Casimir bounds for V₇ as a ring of 6 with one edge capped

Sites 1, 2, 7 are V³⁺ (s = 1); sites 3, 4, 5, 6 are V⁴⁺ (s = 1/2). H = Σ J Sᵢ·Sⱼ over 8 bonds (model values, cm⁻¹):
J = 60 on 1–6, 2–3, 3–4, 4–5, 5–6
J = 10 on 1–2, 1–7, 2–7
Bound E₀, the lowest of its 432 energies, by splitting H into solvable pieces.

Bounds are rounded outwards (lower ones down, upper ones up). Gaps, the slack and its shares come from the printed numbers.

If H is a sum of pieces, E₀ is at least the sum of their lowest eigenvalues. S(A) sums the spins on the sites A, so S(A)² = Σ s(s+1) + 2Σ Sᵢ·Sⱼ. Two such spins of sizes a and b, coupled to c (written a ⊗ b → c), have S(A)·S(B) = [c(c+1) − a(a+1) − b(b+1)]/2. Images are under (1 2)(3 6)(4 5).

Minimizing each bond, E₀ ≥ −3×10×1×(1 + 1) − 2×60×(1/2)×(1 + 1) − 3×60×(1/2)×(1/2 + 1) = −315. That would need S₁·S(2,6,7) = −2×2 − 1 = −5, below its minimum −3.5.

A star is a site with some of its neighbours. A linear program shares the couplings among stars:
  5 S₁·S(2,6,7) ≥ −5×1×(5/2 + 1) = −17.5; likewise S₂·S(1,3,7)
  5 S₁·S(6,7) ≥ −5×1×(3/2 + 1) = −12.5; likewise S₂·S(3,7)
  30 S₃·S(2,4) ≥ −30×(1/2)×(3/2 + 1) = −37.5; likewise S₆·S(1,5)
  30 S₄·S(3,5) ≥ −30×(1/2)×(1 + 1) = −30; likewise S₅·S(4,6)
  20 S₁·S₆ ≥ −20×(1/2)×(1 + 1) = −20; likewise S₂·S₃
Pairs in several pieces get their full J: 2×5 = 10 on 1–2, 1–7; 30 + 20 + 2×5 = 60 on 1–6; 2×30 = 60 on 3–4, 4–5 (and pairs equivalent by symmetry). So E₀ ≥ −2×17.5 − 2×12.5 − 2×37.5 − 2×30 − 2×20 = −235. No weights do better: ⟨Sᵢ·Sⱼ⟩ = −1 on 1–2, 1–6, 2–3; −1.5 on 1–7, 2–7; −0.25 on 3–4, 5–6; −0.75 on 4–5 obeys all such inequalities at this energy. But it makes S(1,2,7)² = 6 + 2×(−1 − 2×1.5) = −2, below its minimum 0.

Adding triangles:
  5 S(1,2,7)² ≥ 0
  60 S₃·S(2,4) ≥ −60×(1/2)×(3/2 + 1) = −75; likewise S₆·S(1,5)
  60 S₄·S₅ ≥ −60×(1/2)×(1/2 + 1) = −45
Subtract the squares' s(s+1) terms, 15×2 = 30. So E₀ ≥ −2×75 − 45 − 30 = −225.

S(A)², S(B)² and S(A)·S(B) commute, so mixed pieces are solvable too, bonded or not:
  −5 S(1,6)·S(3,4,5) + S(1,6)² + 10.75 S(3,4,5)² is least at 1/2 ⊗ 1/2 → 1: −5×0.25 + 0.75 + 10.75×0.75 = 7.5625 [2 images]
  3 S(4,7)·S(2,3,5) + 3.75 S(2,3,5)² is least at 3/2 ⊗ 1 → 1/2: 3×(−2.5) + 3.75×2 = 0 [2 images]
  5 S₇·S(1,2,3,6) + 5 S(1,2,3,6)² is least at 1 ⊗ 1 → 0: 5×(−2) + 5×2 = 0
  −8 S₃·S(1,5,7) + S(1,5,7)² is least at 1/2 ⊗ 3/2 → 2: −8×0.75 + 3.75 = −2.25 [2 images]
  −2.5 S₁·S(4,5) + 1.25 S(4,5)² is least at 1 ⊗ 1 → 2: −2.5×1 + 1.25×2 = 0 [2 images]
  40.5 S₃·S(2,4) + 5.75 S(2,4)² is least at 1/2 ⊗ 3/2 → 1: 40.5×(−1.25) + 5.75×3.75 = −29.0625 [2 images]
  −9 S₄·S(2,6) + 1.5 S(2,6)² is least at 1/2 ⊗ 3/2 → 2: −9×0.75 + 1.5×3.75 = −1.125 [2 images]
  −5 S₇·S(4,5) + 2.5 S(4,5)² is least at 1 ⊗ 1 → 2: −5×1 + 2.5×2 = 0
  −7 S₃·S₅ ≥ −7×(1/2)×(1/2) = −1.75; likewise S₄·S₆
  S₄·S₅ ≥ −(1/2)×(1/2 + 1) = −0.75
Pairs in several pieces get their full J: 10 + 3 − 5 − 8 = 0 on 1–3; 7.5 − 2.5 − 5 = 0 on 1–4; 11.5 + 3 + 2 − 2.5 − 5 − 9 = 0 on 1–5; 40.5 + 10 + 7.5 + 2 = 60 on 1–6; 5 + 3 + 2 = 10 on 1–7; 40.5 + 21.5 + 3 − 5 = 60 on 3–4; 21.5 + 7.5 − 5 − 7 − 8 − 9 = 0 on 3–5; 10 − 2×5 = 0 on 3–6; 5 + 3 − 8 = 0 on 3–7; 2×21.5 + 5 + 2×3 + 2×2.5 + 1 = 60 on 4–5; 3 + 2 − 5 = 0 on 4–7 (and pairs equivalent by symmetry). Subtract the squares' s(s+1) terms, 38×2 + 118×0.75 = 164.5. So E₀ ≥ 2×7.5625 − 2×2.25 − 2×29.0625 − 2×1.125 − 2×1.75 − 0.75 − 164.5 = −218.5.

Any state's mean energy bounds E₀ from above. A collinear state with 2, 4, 6 down frustrates 1–7 and gives −2×30 − 3×15 − 2×10 + 10 = −115. In a coupled state Sᵢ acts as gᵢS(A) (projection theorem), with g = 1 at first. Joining A to B adds the energy K times the product S(A)·S(B), where K = Σ J gᵢgⱼ over the bonds between them:
  S₄ with S₅, 1/2 ⊗ 1/2 → 0: product (0 − 0.75 − 0.75)/2 = −0.75, K = 60, energy −45.
  S₁ with S₆, 1 ⊗ 1/2 → 1/2: product (0.75 − 2 − 0.75)/2 = −1, K = 60, energy −60; g scales by (2 − 1)/0.75 = 4/3 and −1/3.
  S(1,6) with S₇, 1/2 ⊗ 1 → 1/2: product (0.75 − 0.75 − 2)/2 = −1, K = 10×(4/3) = 40/3, energy −40/3; g scales by (0.75 − 1)/0.75 = −1/3 and 4/3.
  S(1,6,7) with S₂, 1/2 ⊗ 1 → 1/2: product (0.75 − 0.75 − 2)/2 = −1, K = 10×(−4/9) + 10×(4/3) = 80/9, energy −80/9; g scales by (0.75 − 1)/0.75 = −1/3 and 4/3.
  S(1,2,6,7) with S₃, 1/2 ⊗ 1/2 → 0: product (0 − 0.75 − 0.75)/2 = −0.75, K = 60×(4/3) = 80, energy −60.
So E₀ ≤ −45 − 2×60 − 40/3 − 80/9 = −1685/9, with S = 0.

method | certified E₀ | relative gap to −200.82
8 bonds | ≥ −315.00 | 57%
+ 13 stars | ≥ −235.00 | 17%
+ 1 triangle | ≥ −225.00 | 12%
17 pieces as above | ≥ −218.50 | 8.8%
best mixed pieces found (0.1 s) | ≥ −218.34 | 8.7%
SDP, ⟨O†O⟩ ≥ 0 for O linear in the spins (12 moments, <0.1 s) | ≥ −308.42 | 54%
SDP, O quadratic (95 moments, <0.1 s) | ≥ −201.72 | 0.45%
collinear | ≤ −115.00 | 43%
coupled | ≤ −187.22 | 6.8%
diagonalization (blocks ≤ 30, <0.1 s) | −200.83 to −200.82 | 0

Uncertified ⟨Sᵢ·Sⱼ⟩, averaged over images, in the ground state (coupled state in brackets): 0.054 (0.444) on 1–2, −0.915 (−1.000) on 1–6, −1.211 (−1.333) on 1–7, −0.256 (0.000) on 3–4, −0.610 (−0.750) on 4–5. The last split's slack, −200.82 + 218.5 = 17.68, divides among its pieces by how far their means in that state (from unrounded correlations) exceed their minima:
piece | mean | minimum | share with images
−5 S(1,6)·S(3,4,5) + S(1,6)² + 10.75 S(3,4,5)² | 10.37 | 7.5625 | 32%
−9 S₄·S(2,6) + 1.5 S(2,6)² | 0.23 | −1.125 | 15%
−8 S₃·S(1,5,7) + S(1,5,7)² | −1.05 | −2.25 | 14%
40.5 S₃·S(2,4) + 5.75 S(2,4)² | −28.18 | −29.0625 | 10%
−7 S₃·S₅ | −1.12 | −1.75 | 7%
−5 S₇·S(4,5) + 2.5 S(4,5)² | 1.1 | 0 | 6%
5 S₇·S(1,2,3,6) + 5 S(1,2,3,6)² | 1.0 | 0 | 6%
3 S(4,7)·S(2,3,5) + 3.75 S(2,3,5)² | 0.48 | 0 | 5%
−2.5 S₁·S(4,5) + 1.25 S(4,5)² | 0.36 | 0 | 4%
S₄·S₅ | −0.61 | −0.75 | 1%

Diagonalization finds S = 0 for the ground state. It puts other total spins, led by 1, above −195.21, so at least 5.61 cm⁻¹ higher.